Ground state of 7 particles with the Coulomb repulsion 1/r on an open cylinder

7 identical classical particles lie on the cylinder ρ = 1, 0 ≤ z ≤ 4 (ρ is the distance from the z axis). Each of the 21 pairs adds v = 1/r, with r the straight-line distance. Enclose the lowest energy E₀ over all configurations.

Bounds, including the cost of any other n, are rounded outwards (lower ones down, upper ones up). Gaps come from the printed bounds, and shares of the gap are rounded so that they add up.

The tangent in r² at r = 3.42 gives v ≥ 0.43859 − 0.0125r² (rounded outwards). All points lie in a ball of squared radius 5, so Σ_pairs r² ≤ 245, and E₀ ≥ 6.14. A regular 7-gon at ρ = 1 has the distances 0.868, 1.564, 1.95. Unrounded, they give v = 1.152, 0.6395, 0.5129, so E₀ ≤ 16.14.

The best of 600 numerical descents (point group C2v), with its particles grouped by place on the meridian, and with distances and energies from the unrounded positions:
particles | ρ | z | azimuths φ (°) | nearest r | Σv within
3 | 1 | 0 | 0 114 246 | 1.675 | 1.74035
1 | 1 | 2 | 180 | 2.279 | 0
3 | 1 | 4 | 0 114 246 | 1.675 | 1.74035
Pairs between rows add 1.23104 (1 with 2), 2.12705 (1 with 3), 1.23104 (2 with 3). The total, verified and rounded up, gives E₀ ≤ 8.0699.

Let K(x, x′) = Σ_m K_m(s, s′) cos m(φ − φ′), s being the place on the meridian. If each K_m is a positive semidefinite form in a few functions of s, then Σ_ij K, with i = j included, is a sum of squares. Subtracting it and sharing the one-body terms among the pairs gives E₀ ≥ 21 min [v − 2K(x, x′) + W(x) + W(x′)] with W = −K(x, x)/6. With functions adapted to the trial configuration above, a semidefinite program picks K at sampled positions, and the minimum is then bounded rigorously on small cells that cover all positions. Its dual, the relaxed optimum, is a pair distribution that no configuration need have. The table gives its (uncertified) particle count and mean z in zones cut midway between the rows above. Gaps are relative to 7a|v′(a)| = 4.19, with a = 1.67 the median nearest distance.
functions for m = 0, 1, … | relaxed optimum | lower bound | gap | seconds
3 1 | 3.5 at ≈0, 0.01 at 2, 3.49 at 4 | 7.333 | 18% | 4.7
4 3 | 2.9 at ≈0, 1.2 at 2, 2.9 at 4 | 7.963 | 2.6% | 5.5
6 4 3 1 | 2.93 at ≈0, 1.14 at 2, 2.93 at 4 | 8.0611 | 0.21% | 7.2
7 6 5 4 2 | 2.93 at ≈0, 1.14 at 2, 2.93 at 4 | 8.0618 | 0.19% | 6.5
10 9 8 7 6 4 1 | 2.94 at ≈0, 1.12 at 2, 2.94 at 4 | 8.0625 | 0.18% | 9.1

Of the best kernel's gap of 0.0074 (with shares from unrounded values), 60% is the trial's Σ_ij K, led by m = 1 (26%), m = 0 (19%) and m = 4 (13%). Passing from sampled positions to whole cells loses 4%, and the rest is pairs above the minimum.

The number n of particles with 1 < z < 3 is 1 in the trial and 1.12 in the best kernel's relaxed optimum. Once n is fixed, pairs with two, one or no particles there can have separate minima. For n = 1 a new kernel gives 6 × 0.384891 + 15 × 0.3835787 ≥ 8.0630. One more kernel is made for n = 0 and one for n = 2 to 7 together (18 s in all), and each n takes the best bound from any kernel, the earlier ones included:
n | E, at least
0 | 8.1922
1 | 8.0630
2 | 8.1360
3 | 8.2733
4 to 7 | 8.3988
Every ground state thus has n = 1, and any other n costs at least 0.066 more. In all, 8.0630 ≤ E₀ ≤ 8.0699, a gap of 0.16% against the tangent's 46%.